Bounds on the lowest ²Σ⁺ and ⁴Σ⁺ levels of three electrons on three charges 5/4 (line with spacings R and 5R/4, R = 1.25 bohr)

Three electrons move in the continuum around fixed point charges: X(1), X(2) and X(3) lie on a line in that order, with spacings R and 5R/4, where R = 1.25. In atomic units Ĥ = h₁ + h₂ + h₃ + 1/r₁₂ + 1/r₁₃ + 1/r₂₃, with h = −∇²/2 − (5/4)/r_X(1) − (5/4)/r_X(2) − (5/4)/r_X(3). Energies omit the Coulomb energy among the centres, (25/16)/1.25 + (25/16)/1.5625 + (25/16)/2.8125 ≈ 2.806. The point group is C∞v, of whose rotations about the z axis only multiples of 45° are used to sort the states. In each of the sectors ²Σ⁺ (totally symmetric) and ⁴Σ⁺, the levels are E₀ ≤ E₁ ≤ …, with each multiplet counted once. Enclose E₀.

Bounds are rounded outwards (lower ones and ρ down, upper ones up). Percentage gaps come from the printed numbers.

The simplest bound unites the centres. With the hydrogen-like g_A = −∇²/2 − 3.75/r_A, h = (1/3)g_X(1) + (1/3)g_X(2) + (1/3)g_X(3), so dropping the repulsion and filling each g's shells gives at least −15.8203125 for doublets (1s² 2s) and −10.546875 for quartets (1s 2s 2p). The states of h below −0.336 are counted by the eigenvalues above 1 of its Birman–Schwinger kernel. Expanding that in 1518 Sturmians, with a bound on the rest, shows that eigenvalue number 31 is at most 0.958, so there are only 30: 10×σ + 6×π + 3×δ + φ. Gaussian orbitals |i⟩ approximate those, and 5×σ + 3×π + δ more allow for correlation. Bounds on their residuals prove h ≥ Σ eᵢ|i⟩⟨i| − 0.336(1 − P), where P projects on all 43. These are the main ones used below, with their radius about the centre of charge, their mean inverse distance from each kind of centre (which shows where they sit) and their e:

orbital | √⟨r²⟩ | ⟨1/r_X(1)⟩ | ⟨1/r_X(2)⟩ | ⟨1/r_X(3)⟩ | e
1σ | 1.19 | 0.95 | 1.34 | 0.66 | −2.5872
2σ | 1.72 | 0.83 | 0.69 | 1.06 | −1.9048
3σ | 2.17 | 0.74 | 0.85 | 0.68 | −1.2509
1π | 2.13 | 0.51 | 0.60 | 0.47 | −1.2136
4σ | 2.9 | 0.46 | 0.44 | 0.43 | −0.9236
5σ | 3.9 | 0.35 | 0.34 | 0.39 | −0.7626
1δ | 3.5 | 0.32 | 0.34 | 0.31 | −0.6762
6σ | 4.8 | 0.31 | 0.35 | 0.29 | −0.5926
1φ | 5.4 | 0.21 | 0.22 | 0.21 | −0.4141

Without repulsion a configuration has its bare energy, the sum of its e. Bazley's projection restores part of the repulsion: by Cauchy–Schwarz, 1/r₁₂ is at least the operator that is (Q r₁₂ Q)⁻¹ on a set Q of orbital pairs and 0 elsewhere. One use of it is to split Ĥ into pairs, as half the sum of hᵢ + hⱼ + 2/rᵢⱼ. Each term is then above −3.582 (³Σ⁺) as a triplet and −3.800 (¹Σ⁺) as a singlet. That gives (3/4)(−3.582 − 3.800) ≥ −5.537 for doublets, which have on average 3/2 pairs of each kind, and (3/2)(−3.582) ≥ −5.373 for quartets, whose three pairs are all triplets. With the three projected repulsions kept together, a state with an electron outside P is only known to lie above the other two electrons' bound plus that electron's −0.336. That is a ceiling on the bounds, at −4.416 − 0.336 = −4.752 for doublets and −4.018 − 0.336 = −4.354 for quartets. With all pairs in Q, the sectors with the lowest bounds are:

sector | lowest configuration | bare | configurations | E₀ ≥
²Σ⁺ | (1σ)² 2σ | −2.5872 − 2.5872 − 1.9048 = −7.0792 | 2990 | −5.284
²Π | (1σ)² 1π | −2.5872 − 2.5872 − 1.2136 = −6.3880 | 4382 | −4.775
²Δ | (1σ)² 1δ | −2.5872 − 2.5872 − 0.6762 = −5.8506 | 3284 | ceiling
²Φ | (1σ)² 1φ | −2.5872 − 2.5872 − 0.4141 = −5.5885 | 2238 | ceiling
²Σ⁻ | 1σ (1π)² | −2.5872 − 1.2136 − 1.2136 = −5.0144 | 1870 | ceiling
⁴Σ⁺ | 1σ 2σ 3σ | −2.5872 − 1.9048 − 1.2509 = −5.7429 | 1265 | −4.438
⁴Π | 1σ 2σ 1π | −2.5872 − 1.9048 − 1.2136 = −5.7056 | 2070 | −4.411
⁴Δ | 1σ 2σ 1δ | −2.5872 − 1.9048 − 0.6762 = −5.1682 | 1523 | ceiling
⁴Σ⁻ | 1σ (1π)² | −2.5872 − 1.2136 − 1.2136 = −5.0144 | 1020 | ceiling
⁴Φ | 1σ 2σ 1φ | −2.5872 − 1.9048 − 0.4141 = −4.9061 | 1030 | ceiling

The next bare energies in ²Σ⁺ are (1σ)² 3σ at −6.4253, 1σ (2σ)² at −6.3968 and (1σ)² 4σ at −6.0980. The next bare energies in ⁴Σ⁺ are 1σ 2σ 4σ at −5.4156, 1σ 2σ 5σ at −5.2546 and 1σ 2σ 6σ at −5.0846. With Q limited to pairs of the lowest orbitals (27 s in all), the ceiling and the first two levels' bounds are:

orbitals | ²Σ⁺ ceiling | E₀ ≥ | E₁ ≥ | ⁴Σ⁺ ceiling | E₀ ≥ | E₁ ≥
2 | −4.823 | −5.738 | −5.411 | −4.393 | −5.308 | −4.981
3 | −4.803 | −5.391 | −5.381 | −4.374 | −4.962 | −4.801
5 | −4.798 | −5.386 | −5.375 | −4.374 | −4.962 | −4.801
8 | −4.794 | −5.364 | −5.221 | −4.373 | −4.800 | −4.630
13 | −4.790 | −5.354 | −5.047 | −4.369 | −4.626 | −4.524
18 | −4.786 | −5.349 | −4.880 | −4.368 | −4.480 | −4.456
30 | −4.783 | −5.343 | −4.875 | −4.366 | −4.476 | ceiling
36 | −4.777 | −5.319 | −4.849 | −4.361 | −4.456 | ceiling
43 | −4.752 | −5.284 | −4.818 | −4.354 | −4.438 | ceiling

For a normalized ψ of K symmetrized correlated Gaussians, λ = ⟨Ĥ⟩ is an upper bound and r = (Ĥ − λ)ψ is the residual. If λ < ρ ≤ E₁, then (Ĥ − E₀)(Ĥ − ρ) ≥ 0, which gives Temple's E₀ ≥ λ − ‖r‖²/(ρ − λ). Even with half its kinetic energy, h is certified to stay above −3.6. So with T the electrons' kinetic energy and any s > 0, Ĥ + c ≥ (T + s)/2 for c = 10.8 + s/2. Dividing the product by Ĥ + c discounts the residual's short wavelengths, and gives the weighted bound E₀ ≥ λ − μ(ρ + c)/(ρ − λ) for a certified μ ≥ 2⟨r|(T + s)⁻¹|r⟩. Both norms are rounded up far enough to cover the rounding of λ.

²Σ⁺ has ρ = −4.818, s = 2 and c = 11.8:

K | λ | ‖r‖² | μ | Temple's bound | weighted bound | seconds
4 | −5.083 | 2.98 | 0.215 | −16.4 | −10.748 | 0.09
8 | −5.154 | 2.45 | 0.136 | −12.45 | −7.981 | 0.2
16 | −5.200 | 1.96 | 0.0639 | −10.34 | −6.368 | 0.5
32 | −5.224 | 1.39 | 0.0273 | −8.65 | −5.694 | 1.4
64 | −5.234 | 0.744 | 0.00833 | −7.03 | −5.374 | 5.7
128 | −5.2369 | 0.418 | 0.00235 | −6.235 | −5.2761 | 26
256 | −5.23775 | 0.213 | 0.000514 | −5.746 | −5.24630 | 89

In the last row ρ − λ = 0.41975, so the weighted bound subtracts 0.000514·6.982/0.41975 ≤ 0.00855.

⁴Σ⁺ has ρ = −4.354, s = 2 and c = 11.8:

K | λ | ‖r‖² | μ | Temple's bound | weighted bound | seconds
4 | −4.251 | 2.20 | 0.162 | no bound | no bound | 0.1
8 | −4.332 | 2.02 | 0.110 | no bound | no bound | 0.2
16 | −4.382 | 1.66 | 0.0611 | −63.7 | −20.631 | 0.5
32 | −4.411 | 1.12 | 0.0257 | −24.1 | −7.769 | 1.6
64 | −4.421 | 0.737 | 0.00849 | −15.5 | −5.365 | 5.7
128 | −4.424 | 0.405 | 0.00220 | −10.21 | −4.659 | 21
256 | −4.4257 | 0.201 | 0.000460 | −7.23 | −4.4735 | 94

In the last row ρ − λ = 0.0717, so the weighted bound subtracts 0.000460·7.446/0.0717 ≤ 0.0478.

Here are the lower bounds together. In brackets is each one's gap to the best upper bound, relative to the ionization energy (the ion's ground energy, from a separate trial function, less this level's upper bound: −4.389 + 5.237 = 0.848 for ²Σ⁺) and the mean electron repulsion (1.156 for ⁴Σ⁺).

method | ²Σ⁺ | ⁴Σ⁺
united centres | −15.821 (1248%) | −10.547 (530%)
bare | −7.0792 (217%) | −5.7429 (114%)
pairs | −5.537 (35%) | −5.373 (82%)
Bazley, 43 orbitals | −5.284 (5.5%) | −4.438 (1.1%)
Temple | −5.746 (60%) | −7.23 (243%)
weighted | −5.24630 (1.0%) | −4.4735 (4.1%)
E₀ ∈ | [−5.24630, −5.23775] | [−4.438, −4.4257]

⁴Σ⁺ − ²Σ⁺ is in [0.79975, 0.82060], and the first row whose bound on ⁴Σ⁺ proves that order is "Bazley, 43 orbitals". Adding at most 2.806 for the centres puts ²Σ⁺ below −2.431, at least 0.087 below separated centres with one 1s electron on a charge 5/4, one 1s electron on another charge 5/4 and one 1s electron on another charge 5/4 (−25/32 − 25/32 − 25/32 = −2.34375), which is not the only way to break up. Adding at least 2.805 for the centres puts ⁴Σ⁺ above −1.633, at least 0.710 above separated centres with one 1s electron on a charge 5/4, one 1s electron on another charge 5/4 and one 1s electron on another charge 5/4. The lowest doublet is ²Σ⁺, as the same methods give ²Π ≥ −4.775 and at least −4.752 in every other sector. The lowest quartet is ⁴Σ⁺, as the same methods give ⁴Π ≥ −4.411 and at least −4.354 in every other sector. The last trial functions have these means, which are not bounds (Σ runs over the electrons or their pairs, and equivalent centres are averaged):

state | kinetic energy | r₁₂ | Σ1/rᵢⱼ | Σ1/r_X(1) | Σ1/r_X(2) | Σ1/r_X(3)
²Σ⁺ | 2.792 | 2.32 | 1.644 | 2.546 | 2.872 | 2.320
⁴Σ⁺ | 2.910 | 3.21 | 1.156 | 2.193 | 2.486 | 2.115